A sum of squares for a Heisenberg magnet on a graph of five sites and seven bonds

Site i has spin sᵢ and spin vector Sᵢ (ħ = 1). Enclose the lowest eigenvalue E₀ of
  (a) H = −S₁·S₂ − S₁·S₃ + S₂·S₃ − S₂·S₄ − S₂·S₅ − S₃·S₄ − S₃·S₅, with all spins 1/2
  (b) H = 2S₁·S₂ + 2S₁·S₃ + 2S₂·S₃ + 2S₂·S₄ + S₂·S₅ + 2S₃·S₄ + S₃·S₅, with all spins 1/2

Bounds are rounded outwards (lower ones down, upper ones up). Percentages come from the rounded numbers as printed.

(a) The aim is to write the energy as a constant plus squares A†A, whose means cannot be negative. Write [i j] for 4Sᵢ·Sⱼ. For spins ½, [i j]² = 3 − 2[i j] and [i j][j k] + [j k][i j] = 2[i k]. H is unchanged by the site permutations (1 4 5), (1 4) and (2 3). Average the ground state over the group that these generate, and write ≃ between operators that then have equal means. Let K = 4H ≃ −6[1 2] + [2 3], and take
  A₁ = 2 − [1 2] − [1 3]
    A₁² = 10 − 6[1 2] − 6[1 3] + 2[2 3] ≃ 10 − 12[1 2] + 2[2 3]
Let W = A₁², and compare it with the energy term by term:
operator | coefficient in W | in 2K
[1 2] | −12 | −12
[2 3] | 2 | 2
1 | 10 | 0
So 2K ≃ W − 10. As ⟨W⟩ ≥ 0, 4E₀ ≥ −5.

For an upper bound, take the state with
  S₁ᶻ = S₂ᶻ = S₃ᶻ = S₄ᶻ = S₅ᶻ = 1/2
A bond between separate factors of the state gives ⟨Sᵢᶻ⟩⟨Sⱼᶻ⟩. This gives ⟨H⟩ = −(1/2)·(1/2) − (1/2)·(1/2) + (1/2)·(1/2) − (1/2)·(1/2) − (1/2)·(1/2) − (1/2)·(1/2) − (1/2)·(1/2) = −5/4 = −1.25. The bounds meet, so E₀ = −5/4 = −1.25.

(b) H is unchanged by the site permutations (1 4) and (2 3). Average the ground state over the group that these generate, and write ≃ between operators that then have equal means. Let K = 4H ≃ 8[1 2] + 2[2 3] + 2[2 5], and take
  A₁ = 9 + 2[1 2] + 2[1 3] − 2[1 5]
    A₁² = 117 + 28[1 2] + 28[1 3] − 44[1 5] + 8[2 3] − 8[2 5] − 8[3 5] ≃ 117 + 56[1 2] − 44[1 5] + 8[2 3] − 16[2 5]
  A₂ = 10 + 3[1 2] + 4[2 3] + 3[2 4] + 2[2 5]
    A₂² = 214 + 42[1 2] + 48[2 3] + 42[2 4] + 32[2 5] + 24[1 3] + 18[1 4] + 12[1 5] + 24[3 4] + 16[3 5] + 12[4 5] ≃ 214 + 132[1 2] + 48[2 3] + 48[2 5] + 18[1 4] + 24[1 5]
Let W = A₁² + 2A₂²:
operator | in W | in 40K
[1 2] | 56 + 2·132 = 320 | 320
[2 3] | 8 + 2·48 = 104 | 80
[2 5] | −16 + 2·48 = 80 | 80
[1 5] | −44 + 2·24 = 4 | 0
[1 4] | 2·18 = 36 | 0
1 | 117 + 2·214 = 545 | 0
So 40K ≃ W − 545 − 24[2 3] − 4[1 5] − 36[1 4]. As ⟨W⟩ ≥ 0 and each bracket is −3 or 1, 4E₀ ≥ (−545 − 24 − 4 − 36)/40 = −15.225.

For an upper bound, take a + 2b + c − d, where a = (1,2)(3,4), b = (1,3)(2,4), c = (1,2)(3,5), d = (2,5)(3,4) are products of singlets (↑↓ − ↓↑)/√2, with the free spin up. Between two of them, Sᵢ·Sⱼ is −3/4 or 3/4 times the overlap if their bonds link i to j in an odd or even number of steps, and otherwise 0. So
  ⟨a|H|a⟩ = (3/4)(−2 − 2) = −3
  ⟨a|b⟩ = 1/2, ⟨a|H|b⟩ = (3/8)(−2 − 2 + 2 − 2 − 2) = −9/4
  ⟨a|c⟩ = 1/2, ⟨a|H|c⟩ = (3/8)(−2 − 2 − 1) = −15/8
  ⟨a|d⟩ = −1/2, ⟨a|H|d⟩ = (−3/8)(−2 − 1 − 2) = 15/8
  ⟨b|H|b⟩ = (3/4)(−2 − 2) = −3
  ⟨b|c⟩ = 1/4, ⟨b|H|c⟩ = (3/16)(−2 − 2 + 2 − 2 − 1 − 2 − 1) = −3/2
  ⟨b|d⟩ = −1/4, ⟨b|H|d⟩ = (−3/16)(−2 − 2 + 2 − 2 − 1 − 2 − 1) = 3/2
  ⟨c|H|c⟩ = (3/4)(−2 − 1) = −9/4
  ⟨c|d⟩ = −1/4, ⟨c|H|d⟩ = (−3/16)(−2 − 2 + 2 − 2 − 1 − 2 − 1) = 3/2
  ⟨d|H|d⟩ = (3/4)(−1 − 2) = −9/4
and ⟨H⟩ = [−3 + 4·(−9/4) + 2·(−15/8) − 2·(15/8) + 4·(−3) + 4·(−3/2) − 4·(3/2) − 9/4 − 2·(3/2) − 9/4]/[1 + 4·(1/2) + 2·(1/2) − 2·(−1/2) + 4 + 4·(1/4) − 4·(−1/4) + 1 − 2·(−1/4) + 1] = −34/9 ≤ −3.7777.

Hence −3.8063 ≤ E₀ ≤ −3.7777, a gap of 0.76% of the trial energy's depth below the spectrum's mean (at 0). Numerically (uncertified) E₀ ≈ −3.7808, so the lower bound has 89% of the slack.